What an optimal T2′ certificate looks like

Example 1: pyridazine with its C2–H8 bond stretched to 1.65 Å, in STO-3G

Pyridazine (C₄H₄N₂, SMILES c1ccnnc1, with its heavy atoms numbered from the left), with its C2–H8 bond stretched from 1.08 to 1.65 Å. Its nuclei are fixed at these points, in Å:
C1 −1.293 −0.397 0
C2 −0.959 0.943 0
C3 0.401 1.25 0
N4 1.343 0.327 0
N5 1.028 −0.933 0
C6 −0.236 −1.306 0
H7 −2.32 −0.731 0
H8 −2.104 2.131 0
H9 0.753 2.272 0
H10 −0.405 −2.374 0
We keep 30 electrons in 28 delocalized RHF/STO-3G orbitals, and freeze 12 core electrons. They are named by their main parts. Filled in Hartree–Fock: 1 = σ(C3–N4) + σ(N4–N5) + σ(N5–C6), 2 = σ(C1–C6) − σ(C2–C3) − σ(C3–N4) − σ(C3–H9) − sp(N4) + σ(N5–C6) + σ(C6–H10), 3 = σ(C1–C2) + σ(C1–C6) + σ(C1–H7) + σ(C2–C3) − σ(N4–N5), 4 = σ(C1–C2) + σ(C1–C6) + σ(C1–H7) − σ(C2–C3) − σ(C3–H9) + sp(N4) + σ(N4–N5) − σ(N5–C6), 5 = σ(C1–C2) − σ(C1–C6) + σ(C2–C3) + σ(C2–H8) − σ(C3–N4) − σ(C3–H9) + σ(N4–N5) + sp(N5) − σ(C6–H10), 6 = σ(C1–C6) − σ(C1–H7) − σ(C2–H8) + σ(C3–N4) − σ(C3–H9) − sp(N4) − sp(N5) − σ(C6–H10), 7 = σ(C1–C2) − σ(C1–C6) + σ(C1–H7) − σ(C2–C3) + σ(C3–N4) − σ(N4–N5) + σ(N5–C6) − σ(C6–H10), 8 = σ(C1–C6) + σ(C3–H9) − σ(C6–H10), 9 = σ(C1–C2) − σ(C1–H7) − σ(C2–C3) + σ(C3–H9) + sp(N4), 10 = π(C2–C1–C6) + π(C2–C3–N4) + π(N4–N5–C6), 11 = σ(C2–H8) − sp(N5), 12 = σ(C1–C2) − σ(C1–C6) − σ(C2–H8) + σ(C3–H9) − sp(N4) + σ(N4–N5) − sp(N5) + σ(C6–H10), 13 = π(C2–C1–C6) − π(N4–N5–C6), 14 = π(C2–C3–N4) − π(N4–N5–C6), 15 = σ(C2–H8) + σ(C3–N4) − sp(N4) + sp(N5) − σ(N5–C6). Empty: 16 = π*(C1–C2–C3) − π*(C3–N4–N5), 17 = π*(C1–C2–C3) − π*(C1–C6–N5), 18 = σ*(C2–H8), 19 = π*(C1–C2–C3) + π*(C1–C6–N5) + π*(C3–N4–N5), 20 = σ*(C1–H7) − σ*(C2–C3) + σ*(N4–N5) + σ*(C6–H10), 21 = σ*(C1–C2) + σ*(C1–H7) − σ*(C2–C3) + σ*(C3–H9) − σ*(N4–N5), 22 = σ*(C1–C6) + σ*(C1–H7) + σ*(C2–C3) − σ*(C3–N4) − σ*(C3–H9) + σ*(N5–C6) − σ*(C6–H10), 23 = σ*(C1–C2) − σ*(C1–H7) − σ*(C2–C3) − σ*(C3–N4) + σ*(N4–N5) − σ*(N5–C6) − σ*(C6–H10), 24 = σ*(C1–C6) − σ*(C1–H7) + σ*(C2–C3) − σ*(C3–N4) + σ*(C3–H9) + σ*(C6–H10), 25 = σ*(C1–C2) − σ*(C1–C6) − σ*(C3–N4) − σ*(C3–H9) − σ*(N4–N5), 26 = σ*(C1–C2) + σ*(C1–H7) + σ*(C2–C3) + σ*(C3–N4) − σ*(N4–N5) − σ*(N5–C6), 27 = σ*(C1–C2) + σ*(C1–C6) − σ*(C1–H7) − σ*(C2–C3) + σ*(C3–N4) − σ*(C3–H9) − σ*(N4–N5) + σ*(N5–C6) + σ*(C6–H10), 28 = σ*(C1–C2) − σ*(C1–C6) + σ*(C2–C3) + σ*(C3–N4) + σ*(N4–N5) + σ*(N5–C6).

H is the Hamiltonian in these orbitals, defined by its integrals rounded to doubles, and E₀ is its lowest singlet energy, in this finite basis and not the continuum. Energies are in millihartree, measured from the Hartree–Fock energy, rounded to −259.22435 hartree. Hartree–Fock means the solution that our iterations reach, which need not be the lowest. Bounds are proved, rounding errors included, and other numbers are only computed. The bounds are rounded outwards, and the windows between them come from the printed numbers. A solve can stop short of its optimum, usually by under 0.1 millihartree, so two solves of the same program can differ slightly.

A lower bound L comes from a semidefinite program that writes H − L as a sum of squares, plus terms that vanish at this electron number and spin. The P, Q and G conditions supply the squares O†O in which O is a sum of terms a_p a_q (P), of terms a†_p a†_q (Q), or of terms a†_p a_q and a constant (G). The T2′ condition supplies (C + u)†(C + u) + (C + v)(C + v)†, whose three-body parts cancel. Here C is a sum of cubic terms a†_p a_q a_r, and u and v are sums of single annihilators. We use the doublet part of T2′, in which C has spin ½ and is a sum of terms E_pq a_r, where E_pq = a†_p↑ a_q↑ + a†_p↓ a_q↓. The dual program minimizes the energy over one- and two-electron density matrices that give the vanishing terms a zero mean and no allowed square a negative one. No real state need have these relaxed density matrices. A square's mean is a quadratic form in its coefficients, so each condition says that this form's matrix has no negative eigenvalue. To write it, we normal-order the terms with respect to Hartree–Fock, and count distinct products of spin-orbital operators as orthonormal.

An upper bound comes from a trial state, for which we try two or more choices of orbitals and starting point, suggested by a rough solve with T2′, and keep the most promising. Apart from the bound, we compute the state's second-order perturbation correction, from a random sample of its terms if there are too many to sum. After the rough solve, each solve starts near the trial state's density matrices or from an earlier solution, so a relaxed value that hardly affects the lower bound can stay too close to the trial state's.

A selected-CI trial state of about 1 million determinants in localized orbitals gives E₀ ≤ −442.8, and second-order perturbation theory would lower its energy by 8.1. P, Q and G give E₀ ≥ −653.3, so the window between the bounds is 210.5 wide. Adding T2′ gives E₀ ≥ −463.2, a window of 20.4.

Where the energy is. The pair energy of two occupied orbitals is the mean of the terms of H that move an electron from each into the empty orbitals.
pair (a selection) | in the trial state | relaxed, with P, Q and G | relaxed, with T2′ too
10,13 | −11.3 | −15.0 | −11.5
10,14 | −12.5 | −16.6 | −12.8
11,11 | −21.9 | −23.2 | −22.0
11,15 | −8.6 | −11.9 | −9.6
13,13 | −18.3 | −23.4 | −18.9
13,14 | −16.4 | −20.9 | −17.2
14,14 | −17.1 | −22.6 | −17.9

Where the slack is. The certificate isn't unique, since a conserved quantity such as N̂ times an annihilator can be moved between C and u and v. We move all of those out of C, which makes its coefficients traceless. A block's weight is the sum of its squared coefficients, its rank counts its orthogonal squares that weigh over 1 millihartree, and its slack is the mean of its squares in the trial state. The slacks add up to the window, apart from rounding. A spin multiplet of squares counts once in the rank, and in full in the weight. With T2′, the ranks can depend on how many squares our solver starts with, and need not be what the optimum requires. With P, Q and G alone:
block | rank | weight | slack
singlet P | 62 | 1900 | 8.70
triplet P | 22 | 3000 | 7.23
singlet Q | 94 | 5300 | 20.84
triplet Q | 39 | 4200 | 12.05
singlet G | 200 | 31000 | 124.56
triplet G | 109 | 10000 | 37.02
With T2′:
block | rank | weight | slack
singlet P | 8 | 730 | 0.27
triplet P | 0 | under 1 | 0.00
singlet Q | 22 | 2800 | 0.60
triplet Q | 3 | 79 | 0.00
singlet G | 16 | 3500 | 3.39
triplet G | 1 | 2.0 | 0.00
T2′ | 28 | 29000 | 16.04

Dressed annihilators. The Hartree–Fock state is annihilated by a_s if s is empty and by a†_s if s is filled. So call a_s the leading term of s, in u if s is empty and in v if it is filled. Let Z be the Gram matrix of the T2′ squares' coefficients, shared equally between the two spins, and let W be its block on the leading terms. Column s of Z W⁻¹ defines a square τ_s with the coefficient 1 on the leading term of s and 0 on the other leading terms. Here W is nearly singular, so in forming the τ_s we don't count the leading term of 15. With no repulsion, W could be f − μ on the empty orbitals and μ − f on the filled ones, for the Fock matrix f and a Fermi level μ. The table compares them. It then gives, in thousandths, the trial state's mean of the leading term's square alone (n_s or 1 − n_s, for one spin), its mean of τ_s, and the mean of τ_s at the relaxed density matrices of P, Q and G, where a negative value is a violation. We start the solver with each W_ss near |f_ss − μ|. We stop it once the bound has settled, so a W_ss that hardly affects the bound can still be well off its optimal value.
orbital | f_ss | W_ss | leading term alone | τ_s | τ_s, relaxed
1 | −1320 | 948 | 5.1 | 0.22 | −2.3
2 | −1068 | 736 | 6.8 | 0.34 | −5.4
3 | −1056 | 721 | 7.3 | 0.37 | −5.8
4 | −837 | 543 | 9.2 | 0.49 | −7.9
5 | −821 | 524 | 10.3 | 0.54 | −8.4
6 | −671 | 393 | 10.6 | 0.46 | −6.5
7 | −633 | 353 | 12.4 | 0.74 | −9.2
8 | −606 | 348 | 12.1 | 0.56 | −8.1
9 | −544 | 272 | 11.0 | 0.65 | −7.9
10 | −539 | 275 | 27.9 | 1.21 | −12.5
11 | −434 | 179 | 43.3 | 1.10 | −11.2
12 | −406 | 127 | 14.7 | 1.19 | −6.6
13 | −350 | 132 | 54.1 | 2.68 | −30.9
14 | −340 | 123 | 53.2 | 2.70 | −30.7
15 | −304 | 19 | 17.8 | – | –
16 | 219 | 108 | 57.7 | 3.40 | −16.8
17 | 230 | 116 | 53.6 | 3.15 | −15.5
18 | 263 | 173 | 58.7 | 1.94 | −11.1
19 | 467 | 304 | 28.5 | 1.36 | −25.4
20 | 609 | 458 | 12.1 | 0.65 | −8.7
21 | 641 | 493 | 11.9 | 0.52 | −9.4
22 | 687 | 523 | 12.2 | 0.61 | −11.8
23 | 715 | 522 | 12.5 | 0.80 | −11.9
24 | 791 | 613 | 10.4 | 0.58 | −8.2
25 | 843 | 648 | 10.8 | 0.67 | −10.3
26 | 865 | 669 | 10.3 | 0.59 | −9.5
27 | 1044 | 823 | 8.8 | 0.40 | −6.9
28 | 1081 | 847 | 8.2 | 0.40 | −6.3

Double excitations. If the state has the amplitude t on the excitation i↑ j↓ → a↑ b↓, then to first order τ_a needs the term −t E_bj a_i and τ_i the term t E_jb a_a, in order to vanish on it. First-order perturbation theory with the diagonal of f gives t = −(ai|bj)/Δ, where Δ = f_aa + f_bb − f_ii − f_jj. The trial state's counterpart is ⟨a†_a↑ a†_b↓ a_j↓ a_i↑⟩.
i,j → a,b (a selection) | (ai|bj) | Δ | first-order t | trial state | coefficient in τ_a | in τ_i
5,11 → 18,18 | 25 | 1781 | −0.014 | −0.024 | 0.009 | −0.014
6,11 → 18,18 | −34 | 1631 | 0.021 | 0.031 | −0.018 | 0.026
8,8 → 20,20 | 42 | 2430 | −0.017 | −0.023 | 0.021 | −0.021
8,11 → 18,18 | −24 | 1566 | 0.015 | 0.026 | −0.016 | 0.018
10,10 → 16,16 | 62 | 1516 | −0.041 | −0.040 | 0.034 | −0.045
10,10 → 17,17 | 57 | 1538 | −0.037 | −0.037 | 0.031 | −0.040
10,10 → 19,19 | 46 | 2012 | −0.023 | −0.041 | 0.026 | −0.026
11,11 → 18,18 | 131 | 1394 | −0.094 | −0.151 | 0.116 | −0.139
11,15 → 18,18 | 50 | 1264 | −0.040 | −0.067 | 0.063 | −0.064
12,11 → 18,18 | −44 | 1366 | 0.032 | 0.052 | −0.042 | 0.049
12,15 → 18,18 | −16 | 1236 | 0.013 | 0.022 | −0.022 | 0.022
13,10 → 16,19 | 44 | 1575 | −0.028 | −0.042 | 0.043 | −0.043
13,10 → 19,16 | 56 | 1575 | −0.036 | −0.057 | 0.046 | −0.054
13,13 → 16,16 | 101 | 1138 | −0.089 | −0.130 | 0.119 | −0.122
13,13 → 17,17 | 58 | 1160 | −0.050 | −0.030 | 0.036 | −0.035
13,13 → 19,16 | 14 | 1386 | −0.010 | −0.020 | 0.016 | −0.014
13,13 → 19,19 | 60 | 1634 | −0.037 | −0.036 | 0.040 | −0.028
13,14 → 17,16 | 53 | 1139 | −0.047 | −0.080 | 0.073 | −0.075
14,10 → 17,19 | 43 | 1576 | −0.027 | −0.043 | 0.043 | −0.043
14,10 → 19,17 | 56 | 1576 | −0.036 | −0.059 | 0.047 | −0.054
14,14 → 16,16 | 61 | 1118 | −0.055 | −0.034 | 0.040 | −0.040
14,14 → 17,17 | 96 | 1140 | −0.084 | −0.127 | 0.117 | −0.118
14,14 → 19,19 | 58 | 1614 | −0.036 | −0.036 | 0.040 | −0.030
15,15 → 18,18 | 25 | 1134 | −0.022 | −0.033 | 0.038 | –

Other terms. These are the largest coefficients of E_pq a_r in some of the τ_s. Before each we give the integral (sr|pq), to which its product with a†_s contributes.

τ_17:
p,q,r | (sr|pq) | coefficient
17,14,14 | 96 | 0.12
18,18,13 | −66 | −0.11
16,19,14 | −57 | −0.10
17,19,14 | 50 | 0.10
2,5,14 | 55 | 0.09
10,14,14 | 49 | 0.09
17,19,13 | −57 | −0.09
10,13,13 | −53 | −0.09

τ_18:
p,q,r | (sr|pq) | coefficient
11,11,18 | 426 | 0.23
18,18,18 | 539 | 0.21
18,18,11 | −33 | −0.15
18,11,18 | −33 | −0.14
18,18,15 | −44 | −0.13
11,18,11 | 131 | 0.12
18,11,11 | 131 | 0.12
11,15,18 | 102 | 0.11

How the squares rebuild H. The term a†_s↑ a†_p↓ a_q↓ a_r↑ has the coefficient (sr|pq) in H. The T2′ squares supply it through products of a cubic term with a single operator from u or v, which can carry any of the four indices, and through products of two cubic terms. Up to rounding, the parts in each row add up to the integral.
integral (a selection) | value | single s | single r | single p | single q | two cubic terms | P | Q and G
(10,13|10,13) | 100 | 9 | 1 | 9 | 1 | 31 | 1 | 48
(10,13|16,19) | 105 | 20 | 6 | 6 | 21 | 35 | 0 | 17
(10,14|10,14) | 103 | 10 | 1 | 10 | 1 | 32 | 1 | 48
(10,14|17,19) | 104 | 19 | 6 | 6 | 22 | 35 | 0 | 16
(11,18|11,18) | 131 | 28 | 21 | 28 | 21 | −20 | 8 | 45
(13,16|13,16) | 101 | 17 | 14 | 17 | 14 | −2 | 8 | 35
(14,16|26,28) | −68 | −11 | −9 | −1 | −14 | −17 | 0 | −15
(14,17|25,28) | −68 | −10 | −9 | −1 | −16 | −16 | 0 | −16
(25,28|25,28) | 128 | 8 | 22 | 8 | 22 | 43 | 10 | 15
(26,28|26,28) | 124 | 7 | 21 | 7 | 21 | 41 | 11 | 14

Example 2: pyrrolidine with its C2–H8 and C2–H9 bonds stretched to 1.80 Å, in the valence orbitals of 6-31G

The definitions and methods carry over from above, with every symbol now referring to this example.

Pyrrolidine (C₄H₉N, SMILES C1CCNC1, with its heavy atoms numbered from the left), with its C2–H8 and C2–H9 bonds stretched from 1.09 to 1.80 Å. Its nuclei are fixed at these points, in Å:
C1 0.071 −1.222 −0.363
C2 0.069 −0.662 1.071
C3 −0.203 0.847 0.881
N 0.207 1.178 −0.474
C5 −0.2 0.016 −1.247
H6 −0.689 −1.986 −0.508
H7 1.04 −1.658 −0.608
H8 1.666 −0.916 1.861
H9 −1.192 −1.431 2.1
H10 0.315 1.47 1.609
H11 −1.277 1.045 0.955
H12 1.22 1.262 −0.505
H13 0.321 −0.019 −2.203
H14 −1.273 0.11 −1.438
We keep 30 electrons in 29 delocalized RHF/6-31G valence orbitals, freeze 10 core electrons and leave out everything beyond the span of the intrinsic atomic orbitals (built on a minimal ANO-RCC basis). They are named by their main parts. Filled in Hartree–Fock: 1 = σ(C1–C2) + σ(C1–C5) + σ(C2–C3) + σ(C3–N) + σ(N–C5) + σ(N–H12), 2 = σ(C1–C2) + σ(C1–C5) + σ(C1–H6) + σ(C1–H7) + σ(C2–C3) − σ(C3–N) − σ(N–H12), 3 = σ(C1–C5) − σ(C2–C3) − σ(C3–N) − σ(C3–H10) − σ(C3–H11) + σ(N–C5) + σ(C5–H13) + σ(C5–H14), 4 = σ(C1–C2) + σ(C1–H6) + σ(C1–H7) − σ(C2–C3) − σ(C3–H10) − σ(C3–H11) + σ(N–H12) − σ(C5–H13) − σ(C5–H14), 5 = σ(C1–C2) − σ(C1–C5) − σ(C1–H6) − σ(C1–H7) + σ(C2–C3) + σ(C2–H8) + σ(C2–H9) − σ(C3–N) − σ(C3–H10) − σ(C3–H11) + σ(N–C5), 6 = σ(C2–C3) − σ(C3–N) + σ(C3–H10) − σ(N–C5) + σ(N–H12) + σ(C5–H13), 7 = σ(C1–C5) − σ(C1–H6) + σ(C1–H7) − σ(C2–H9) + σ(C3–N) − sp(N) − σ(N–H12) − σ(C5–H14), 8 = σ(C1–C5) − σ(C1–H7) + σ(C3–N) − σ(C3–H11) − sp(N) − σ(N–C5) − σ(C5–H13) + σ(C5–H14), 9 = σ(C1–C2) − σ(C1–C5) − σ(C1–H6) + σ(C1–H7) + σ(C2–H8) + σ(C3–N) + σ(C3–H10) − σ(C3–H11) + sp(N) − σ(N–H12) + σ(C5–H14), 10 = σ(C1–H6) − σ(C3–N) + σ(C3–H10) + σ(N–C5) − σ(C5–H13), 11 = σ(C1–C2) + σ(C1–C5) − σ(C1–H6) − σ(C2–C3) − σ(C3–N) + σ(C3–H10) + σ(C3–H11) + σ(N–H12) − σ(C5–H13) + σ(C5–H14), 12 = σ(C1–C2) − σ(C1–H7) − σ(C2–C3) + σ(C3–H10) − σ(N–H12) + σ(C5–H13) − σ(C5–H14), 13 = σ(C1–C2) − σ(C1–C5) − σ(C2–H8) − σ(C2–H9), 14 = sp(N), 15 = σ(C2–H8) − σ(C2–H9). Empty: 16 = σ*(C2–H8) + σ*(C2–H9), 17 = σ*(C2–H8) − σ*(C2–H9), 18 = σ*(C1–C5) − σ*(C1–H6) + σ*(C2–C3) + σ*(C3–N) − σ*(N–C5) − σ*(N–H12) − σ*(C5–H13), 19 = σ*(C1–C2) − σ*(C3–N) − σ*(N–C5), 20 = σ*(C1–C5) + σ*(C1–H7) + σ*(C2–C3) + σ*(C3–H10) + σ*(N–H12) + σ*(C5–H13) − σ*(C5–H14), 21 = σ*(C1–C5) + σ*(C1–H6) + σ*(C5–H14), 22 = σ*(C1–C5) − σ*(C1–H7) + σ*(C2–C3) − σ*(C3–N) − σ*(C3–H10) − σ*(C3–H11) + σ*(N–C5) + σ*(N–H12) − σ*(C5–H13), 23 = σ*(C1–H7) + σ*(C2–C3) − σ*(C3–N) − σ*(C3–H10) + σ*(C3–H11) − σ*(N–H12) + σ*(C5–H13), 24 = σ*(C1–C5) + σ*(C1–H7) − σ*(C2–C3) − σ*(C5–H13) − σ*(C5–H14), 25 = σ*(C1–H6) + σ*(C1–H7) − σ*(C3–H10) − σ*(C3–H11), 26 = σ*(C1–C2) − σ*(C1–C5) + σ*(C1–H6) + σ*(C2–C3) + σ*(C3–N) + σ*(C3–H11) + σ*(N–C5) − σ*(C5–H14), 27 = σ*(C1–C2) + σ*(C1–C5) − σ*(C1–H6) − σ*(C1–H7) − σ*(C2–C3) − σ*(C3–H10) + σ*(N–C5) + σ*(C5–H13) + σ*(C5–H14), 28 = σ*(C1–H6) − σ*(C3–H10) + σ*(C3–H11) − σ*(N–C5) + σ*(N–H12), 29 = σ*(C1–H6) − σ*(C1–H7) − σ*(C3–N) − σ*(N–H12) + σ*(C5–H13) − σ*(C5–H14).

Energies are in millihartree, measured from the Hartree–Fock energy, rounded to −210.81909 hartree.

A selected-CI trial state of about 2 million determinants in localized orbitals gives E₀ ≤ −386.3, and second-order perturbation theory would lower its energy by 4.3. P, Q and G give E₀ ≥ −543.8, so the window between the bounds is 157.5 wide. Adding T2′ gives E₀ ≥ −395.0, a window of 8.7.

Where the energy is.
pair (a selection) | in the trial state | relaxed, with P, Q and G | relaxed, with T2′ too
5,11 | −4.6 | −6.4 | −4.7
6,10 | −7.0 | −8.9 | −7.2
7,11 | −4.3 | −6.3 | −4.5
8,9 | −4.8 | −6.6 | −4.9
10,10 | −6.5 | −8.0 | −6.8
13,13 | −11.4 | −12.2 | −11.7
13,14 | −4.4 | −6.1 | −4.6
13,15 | −21.2 | −24.5 | −21.5
15,15 | −20.2 | −23.4 | −20.7

Where the slack is. With P, Q and G alone:
block | rank | weight | slack
singlet P | 60 | 1700 | 6.27
triplet P | 20 | 4100 | 7.69
singlet Q | 80 | 4100 | 14.94
triplet Q | 30 | 3400 | 8.23
singlet G | 195 | 30000 | 95.14
triplet G | 104 | 8800 | 25.14
With T2′:
block | rank | weight | slack
singlet P | 15 | 910 | 0.12
triplet P | 0 | under 1 | 0.00
singlet Q | 20 | 2300 | 0.22
triplet Q | 2 | 53 | 0.00
singlet G | 16 | 3000 | 1.42
triplet G | 2 | 59 | 0.04
T2′ | 29 | 28000 | 6.80

Dressed annihilators.
orbital | f_ss | W_ss | leading term alone | τ_s | τ_s, relaxed
1 | −1256 | 850 | 6.3 | 0.14 | −2.7
2 | −1034 | 661 | 8.2 | 0.20 | −5.6
3 | −988 | 623 | 8.8 | 0.22 | −5.9
4 | −834 | 502 | 10.1 | 0.22 | −5.8
5 | −754 | 422 | 13.5 | 0.34 | −8.5
6 | −695 | 373 | 12.6 | 0.24 | −6.6
7 | −626 | 309 | 14.3 | 0.32 | −7.0
8 | −604 | 290 | 13.4 | 0.31 | −7.3
9 | −568 | 258 | 16.7 | 0.35 | −7.5
10 | −525 | 222 | 15.9 | 0.42 | −8.0
11 | −511 | 205 | 15.8 | 0.43 | −8.7
12 | −497 | 198 | 15.5 | 0.38 | −7.5
13 | −425 | 137 | 46.2 | 0.72 | −10.5
14 | −380 | 60 | 14.3 | 1.00 | −6.3
15 | −361 | 103 | 63.3 | 0.82 | −14.6
16 | 149 | 136 | 68.6 | 1.09 | −9.3
17 | 205 | 161 | 54.6 | 0.88 | −10.1
18 | 474 | 389 | 14.1 | 0.43 | −9.9
19 | 497 | 399 | 15.6 | 0.47 | −11.2
20 | 530 | 449 | 13.1 | 0.27 | −5.8
21 | 573 | 495 | 12.9 | 0.29 | −8.3
22 | 586 | 494 | 12.7 | 0.28 | −10.9
23 | 615 | 523 | 12.6 | 0.27 | −7.0
24 | 628 | 534 | 12.4 | 0.28 | −10.2
25 | 639 | 558 | 11.0 | 0.18 | −5.3
26 | 673 | 558 | 12.6 | 0.27 | −8.0
27 | 711 | 606 | 11.2 | 0.22 | −5.9
28 | 713 | 604 | 12.0 | 0.23 | −6.8
29 | 754 | 650 | 11.1 | 0.20 | −5.6

Double excitations.
i,j → a,b (a selection) | (ai|bj) | Δ | first-order t | trial state | coefficient in τ_a | in τ_i
5,13 → 16,16 | −25 | 1477 | 0.017 | 0.027 | −0.016 | 0.022
7,13 → 16,16 | 26 | 1349 | −0.019 | −0.029 | 0.020 | −0.025
10,10 → 19,19 | 36 | 2044 | −0.018 | −0.022 | 0.022 | −0.022
13,13 → 16,16 | 73 | 1148 | −0.064 | −0.102 | 0.078 | −0.096
13,13 → 17,17 | 29 | 1260 | −0.023 | −0.040 | 0.027 | −0.026
13,15 → 16,17 | −66 | 1140 | 0.058 | 0.088 | −0.080 | 0.082
14,13 → 16,16 | 24 | 1103 | −0.022 | −0.036 | 0.026 | −0.037
14,15 → 16,17 | −24 | 1095 | 0.022 | 0.034 | −0.031 | 0.037
15,5 → 17,16 | 21 | 1469 | −0.014 | −0.022 | 0.011 | −0.028
15,7 → 17,16 | −21 | 1341 | 0.016 | 0.023 | −0.014 | 0.025
15,9 → 17,17 | 27 | 1339 | −0.020 | −0.029 | 0.021 | −0.026
15,13 → 16,17 | −43 | 1140 | 0.038 | 0.086 | −0.070 | 0.076
15,14 → 16,17 | −18 | 1095 | 0.016 | 0.034 | −0.029 | 0.030
15,15 → 16,16 | 72 | 1020 | −0.071 | −0.112 | 0.114 | −0.116
15,15 → 17,17 | 86 | 1132 | −0.076 | −0.124 | 0.109 | −0.107

Other terms.

τ_9:
p,q,r | (sr|pq) | coefficient
17,17,17 | 40 | −0.03
17,17,15 | 43 | −0.03
16,16,15 | 43 | −0.03
25,23,8 | −53 | 0.03
15,17,17 | 27 | −0.03
15,15,15 | 37 | −0.02
25,25,26 | 14 | −0.02
26,19,18 | −22 | 0.02

τ_11:
p,q,r | (sr|pq) | coefficient
16,16,18 | −23 | 0.03
16,16,19 | −21 | 0.03
17,17,18 | −22 | 0.03
16,16,11 | 238 | 0.03
2,5,5 | −36 | 0.03
17,17,19 | −19 | 0.03
17,17,11 | 266 | 0.03
26,19,24 | 26 | −0.03

τ_13:
p,q,r | (sr|pq) | coefficient
13,16,16 | 73 | −0.10
15,17,16 | −66 | 0.08
15,16,17 | −43 | 0.08
15,16,15 | 51 | −0.08
16,17,15 | −66 | 0.07
16,17,17 | 33 | −0.06
15,15,16 | 2 | −0.06
16,16,13 | 341 | −0.05

τ_16:
p,q,r | (sr|pq) | coefficient
13,13,16 | 341 | 0.17
16,16,16 | 426 | 0.16
15,15,16 | 354 | 0.16
13,15,15 | 51 | 0.14
17,17,16 | 390 | 0.13
17,16,15 | −59 | −0.13
16,17,15 | −59 | −0.13
13,17,15 | −43 | −0.12

How the squares rebuild H.
integral (a selection) | value | single s | single r | single p | single q | two cubic terms | P | Q and G
(1,2|19,26) | 67 | 9 | 3 | 6 | 13 | 29 | 0 | 7
(1,3|1,3) | 70 | 4 | 0 | 4 | 0 | 24 | 0 | 39
(6,10|6,10) | 75 | 7 | 5 | 7 | 5 | 27 | 0 | 25
(13,15|16,15) | 51 | 4 | 10 | 20 | 14 | 0 | 0 | 3
(13,15|16,17) | −66 | −14 | −10 | −19 | −19 | −7 | 0 | 4
(13,16|13,16) | 73 | 14 | 12 | 14 | 12 | −10 | 3 | 29
(15,17|15,17) | 86 | 12 | 19 | 12 | 19 | −8 | 6 | 26
(16,17|16,17) | 84 | 12 | 20 | 12 | 20 | 1 | 16 | 4
(19,26|19,26) | 102 | 6 | 13 | 6 | 13 | 35 | 17 | 11